Young-diagram inequalities for an SU(3) strip with three sites, two triangles and one pentagon per cell

For each n ∈ ℤ, the sites aₙ, bₙ and cₙ have three states (colours), P swaps two sites, and

H = Σₙ [P(aₙ, bₙ) + P(aₙ, cₙ) + P(cₙ, bₙ₊₁) + P(bₙ, aₙ₊₁) + P(bₙ, cₙ₊₁) + P(cₙ, aₙ₊₂)].

Bound the ground-state energy per cell, e, in exact rationals.

Bounds are rounded outwards (lower ones down, upper ones up). The gap and percentages come from the printed bounds.

Averaged over n, let x = ⟨P(aₙ, bₙ)⟩, y = ⟨P(aₙ, cₙ) + P(cₙ, bₙ₊₁)⟩/2, z = ⟨P(bₙ, aₙ₊₁)⟩ and u = ⟨P(bₙ, cₙ₊₁) + P(cₙ, aₙ₊₂)⟩/2, so that e = x + 2y + z + 2u. A block here is two groups of sites, with one coupling inside each and one between them. The sum P(A) of all swaps in a group equals Σ(column − row) over the boxes of its Young diagram, which has at most three rows and is written by row lengths. The swaps across are P(A; B) = P(A ∪ B) − P(A) − P(B), and α⊗β → γ gives the diagrams of A, B and A ∪ B. A block's lowest level, averaged over its images under the lattice's symmetries, is a linear inequality on the means, and a linear program combines these.

Single bonds give x ≥ −1, y ≥ −1, z ≥ −1 and u ≥ −1, so e ≥ −1 − 2 − 1 − 2 = −6. Such blocks of three gain nothing in x, y, z and u alone.

Blocks of four sites:
- P(b₁, b₂, c₂; a₂) is least for [21]⊗[1] → [211], at −2 − 0 = −2, so x + y + z ≥ −2 (the last optimum had −3).
- P(a₁, a₂, c₂; b₁) is least for [21]⊗[1] → [211], at −2 − 0 = −2, so x + z + u ≥ −2 (was −3).
- P(c₁, c₃; b₂, a₃) is least for [11]⊗[2] → [211], at −2 + 1 − 1 = −2, tied with [2]⊗[11] → [211] and [2]⊗[2] → [22], so y + u ≥ −1 (was −2).
Then e = (1/2)(x + y + z) + (1/2)(x + z + u) + (3/2)(y + u) ≥ −1 − 1 − 3/2 = −7/2 = −3.5. An optimal point is x = −1/2, y = −1/2, z = −1, u = −1/2.

Blocks of five sites:
- P(c₁, a₂, a₃, c₃; b₂) is least for [22]⊗[1] → [221], at −2 − 0 = −2, tied with [31]⊗[1] → [311], so x + y + z + u ≥ −2 (was −5/2).
Then e = (x + y + z + u) + (y + u) ≥ −2 − 1 = −3. An optimal point is x = −1, y = −1, z = 0, u = 0. Such blocks of six gain nothing in x, y, z and u alone.

All two-group blocks of up to six among nine consecutive sites (ordered a₁, b₁, c₁, a₂, …), with 16 unknowns, stay at −3.

From above, take products of antisymmetrized blocks. A swap is −1 inside one, and between blocks its mean is the chance of equal colours. Periods of 1, 2, 3 and 4 cells were searched.
- Single sites, repeated every cell: give colour 1 to a₁, colour 2 to b₁ and colour 3 to c₁. Then x = 0, y = 0, z = 0 and u = 0, so e ≤ 0.
- Pairs, repeated every two cells: antisymmetrize b₁a₂ in colours {1, 2} and b₂a₃ in colours {1, 3}; give colour 2 to c₁ and colour 3 to c₂. Then x = 1/4, y = 0, z = −1 and u = 0, so e ≤ −3/4 = −0.75.
- Up to three sites, repeated every cell: antisymmetrize b₁a₂c₂ in a singlet. Then x = 1/3, y = (−1 + 1/3)/2 = −1/3, z = −1 and u = (−1 + 1/3)/2 = −1/3, so e ≤ −2.

Numerically, weighted clusters of 9 sites certify e ≥ −2.854 (0.5 s for the best cluster tried), and a matrix-product state of bond dimension 32 certifies e ≤ −2.346 (3 s). The gap between the rational bounds −3 and −2 is 1.00, about 23% of the best upper bound's depth below the infinite-temperature energy of 2.

The matrix-product state has x = 0.017, y = −0.362, z = −0.926 and u = −0.357 (uncertified).

With coupling J on the u bonds, e = x + 2y + z + 2Ju. The inequalities above give:

J | optimal x, y, z, u | e ≥
0 to 1 | −1, −1, 0, 0 | −3
1 to 4 | −1, 0, 0, −1 | −1 − 2J